A sum of squares for an Anderson impurity model on a graph of five sites and six bonds

The operator cᵢσ removes an electron of spin σ, with nᵢσ = c†ᵢσcᵢσ and nᵢ = nᵢ↑ + nᵢ↓. Summing over both spins, over all sites and over the bonds 1–2, 1–3, 2–3, 2–4, 3–4, 3–5, H = −Σ t(c†ᵢσcⱼσ + h.c.) + Σ U nᵢ↑nᵢ↓ + Σ ε nᵢ. There are N particles. Enclose the lowest eigenvalue E₀ for
  t = 1; U = 6 on site 3 and 0 elsewhere; ε = −4 on site 3 and 0 elsewhere; N = 4

Bounds are rounded outwards (lower ones down, upper ones up). Unless stated otherwise, percentages come from the rounded numbers as printed.

The aim is to write the energy as a constant plus squares A†A, whose means cannot be negative. H is unchanged by complex conjugation, ↑ ↔ ↓ and the site permutation (1 4). Average the ground state over the group that these generate, and write ≃ between operators that then have equal means. Then H ≃ −8n₃↑ − 8c†₁↑c₂↑ − 8c†₁↑c₃↑ − 4c†₂↑c₃↑ − 4c†₃↑c₅↑ + 6n₃↑n₃↓. Take
  A₁ = 4c₁↑ − 4c₂↑ + 3c₄↑
    A₁†A₁ = 16n₁↑ + 16n₂↑ + 9n₄↑ − (16c†₁↑c₂↑ − 12c†₁↑c₄↑ + 12c†₂↑c₄↑ + h.c.) ≃ 25n₁↑ + 16n₂↑ − 56c†₁↑c₂↑ + 24c†₁↑c₄↑
  A₂ = 2c₁↑ + c₂↑ − c₃↑ + 2c₅↑ − 3n₃↓c₃↑
    A₂†A₂ = 4n₁↑ + n₂↑ + n₃↑ + 4n₅↑ + 15n₃↑n₃↓ + (2c†₁↑c₂↑ − 2c†₁↑c₃↑ + 4c†₁↑c₅↑ − c†₂↑c₃↑ + 2c†₂↑c₅↑ − 2c†₃↑c₅↑ − 6n₃↓c†₁↑c₃↑ − 3n₃↓c†₂↑c₃↑ − 6n₃↓c†₃↑c₅↑ + h.c.) ≃ 4n₁↑ + n₂↑ + n₃↑ + 4n₅↑ + 4c†₁↑c₂↑ − 4c†₁↑c₃↑ + 8c†₁↑c₅↑ − 2c†₂↑c₃↑ + 4c†₂↑c₅↑ − 4c†₃↑c₅↑ + 15n₃↑n₃↓ − 12n₃↑c†₁↓c₃↓ − 6n₃↑c†₂↓c₃↓ − 12n₃↑c†₃↓c₅↓
  A₃ = 6c†₁↑ + 6c†₂↑ + 11c†₃↑ + 6c†₄↑ + 2c†₅↑ − 3n₃↓c†₃↑
    A₃†A₃ = 233 − 36n₁↑ − 36n₂↑ − 121n₃↑ − 57n₃↓ − 36n₄↑ − 4n₅↑ + 57n₃↑n₃↓ − (36c†₁↑c₂↑ + 66c†₁↑c₃↑ + 36c†₁↑c₄↑ + 12c†₁↑c₅↑ + 66c†₂↑c₃↑ + 36c†₂↑c₄↑ + 12c†₂↑c₅↑ + 66c†₃↑c₄↑ + 22c†₃↑c₅↑ + 12c†₄↑c₅↑ − 18n₃↓c†₁↑c₃↑ − 18n₃↓c†₂↑c₃↑ − 18n₃↓c†₃↑c₄↑ − 6n₃↓c†₃↑c₅↑ + h.c.) ≃ 233 − 72n₁↑ − 36n₂↑ − 178n₃↑ − 4n₅↑ − 144c†₁↑c₂↑ − 264c†₁↑c₃↑ − 72c†₁↑c₄↑ − 48c†₁↑c₅↑ − 132c†₂↑c₃↑ − 24c†₂↑c₅↑ − 44c†₃↑c₅↑ + 57n₃↑n₃↓ + 72n₃↑c†₁↓c₃↓ + 36n₃↑c†₂↓c₃↓ + 12n₃↑c†₃↓c₅↓
  A₄ = 4n₃↓ − 4n₅↑ − 2c†₃↑c₅↑ + 3c†₅↑c₃↑ (a G condition, as squares of one-body operators are called)
    A₄†A₄ = 9n₃↑ + 16n₃↓ + 20n₅↑ − 13n₃↑n₅↑ − 32n₃↓n₅↑ − (12c†₃↑c₅↑ − 4n₃↓c†₃↑c₅↑ + h.c.) ≃ 25n₃↑ + 20n₅↑ − 24c†₃↑c₅↑ − 13n₃↑n₅↑ − 32n₃↑n₅↓ + 8n₃↑c†₃↓c₅↓
  A₅ = 7c†₃↑c†₃↓ + 4c†₃↑c†₅↓ (a Q condition, as squares of pairs c†c† are called)
    A₅†A₅ = 65 − 65n₃↑ − 49n₃↓ − 16n₅↓ + 49n₃↑n₃↓ + 16n₃↑n₅↓ − (28c†₃↓c₅↓ − 28n₃↑c†₃↓c₅↓ + h.c.) ≃ 65 − 114n₃↑ − 16n₅↑ − 56c†₃↑c₅↑ + 49n₃↑n₃↓ + 16n₃↑n₅↓ + 56n₃↑c†₃↓c₅↓
  (Σn − 4) ≃ −4 + 4n₁↑ + 2n₂↑ + 2n₃↑ + 2n₅↑, whose mean is 0
Let W = 6A₁†A₁ + 12A₂†A₂ + 2A₃†A₃ + A₄†A₄ + 2A₅†A₅ − 14(Σn − 4), and compare it with the energy term by term:
operator | coefficient in W | in 72H
c†₁↑c₂↑ | 6·(−56) + 12·4 + 2·(−144) = −576 | −576
c†₁↑c₃↑ | 12·(−4) + 2·(−264) = −576 | −576
c†₂↑c₃↑ | 12·(−2) + 2·(−132) = −288 | −288
c†₃↑c₅↑ | 12·(−4) + 2·(−44) − 24 + 2·(−56) = −272 | −288
n₃↑n₃↓ | 12·15 + 2·57 + 2·49 = 392 | 432
n₃↑ | 12 + 2·(−178) + 25 + 2·(−114) − 14·2 = −575 | −576
n₁↑ | 6·25 + 12·4 + 2·(−72) − 14·4 = −2 | 0
c†₁↑c₄↑ | 6·24 + 2·(−72) = 0 | 0
n₂↑ | 6·16 + 12 + 2·(−36) − 14·2 = 8 | 0
c†₁↑c₅↑ | 12·8 + 2·(−48) = 0 | 0
n₃↑c†₁↓c₃↓ | 12·(−12) + 2·72 = 0 | 0
c†₂↑c₅↑ | 12·4 + 2·(−24) = 0 | 0
n₃↑c†₂↓c₃↓ | 12·(−6) + 2·36 = 0 | 0
n₅↑ | 12·4 + 2·(−4) + 20 + 2·(−16) − 14·2 = 0 | 0
n₃↑c†₃↓c₅↓ | 12·(−12) + 2·12 + 8 + 2·56 = 0 | 0
n₃↑n₅↓ | −32 + 2·16 = 0 | 0
n₃↑n₅↑ | −13 | 0
1 | 2·233 + 2·65 − 14·(−4) = 652 | 0
So 72H ≃ W − 652 + 2n₁↑ − 8n₂↑ − n₃↑ − 16c†₃↑c₅↑ + 40n₃↑n₃↓ + 13n₃↑n₅↑. As ⟨W⟩ ≥ 0 and products of n's have means in [0, 1] and the other terms in [−½, ½], E₀ ≥ (−652 − 8 − 1 − 8)/72 = −223/24 ≥ −9.2917.

For an upper bound, fill the orthogonal orbitals (3, 4, 2, 3, −2) and (0, 0, 1, 0, 1) with both spins. Then γᵢⱼ = ⟨c†ᵢcⱼ⟩ for one spin is the sum of vᵢvⱼ/|v|² over the orbitals v, so γ₁₁ = γ₄₄ = 3/14, γ₂₂ = 8/21, γ₃₃ = γ₅₅ = 25/42, γ₁₂ = γ₂₄ = 2/7, γ₁₃ = γ₃₄ = 1/7, γ₂₃ = 4/21, γ₃₅ = 17/42. By Wick's theorem, ⟨nᵢnⱼ⟩ = γᵢᵢγⱼⱼ − γᵢⱼ², without the last term for opposite spins, so ⟨n₃↑n₃↓⟩ = 625/1764. This gives −8·(2/7) − 8·(1/7) − 4·(4/21) − 4·(17/42) = −122/21 from the hopping, 6·(625/1764) = 625/294 from the interaction and −8·(25/42) = −100/21 from the site terms. So ⟨H⟩ = −2483/294 ≤ −8.4455.

Hence −9.2917 ≤ E₀ ≤ −8.4455, a gap of 15% of the energy that the trial state gains by hopping (5.810). Numerically (uncertified) E₀ ≈ −8.8170, so the lower bound has 56% of the slack. Of the unrounded lower bound's slack in the ground state, in shares rounded to add up, the squares in turn hold 10%, 8%, 20%, 9%, 2%, and the leftover terms 51%.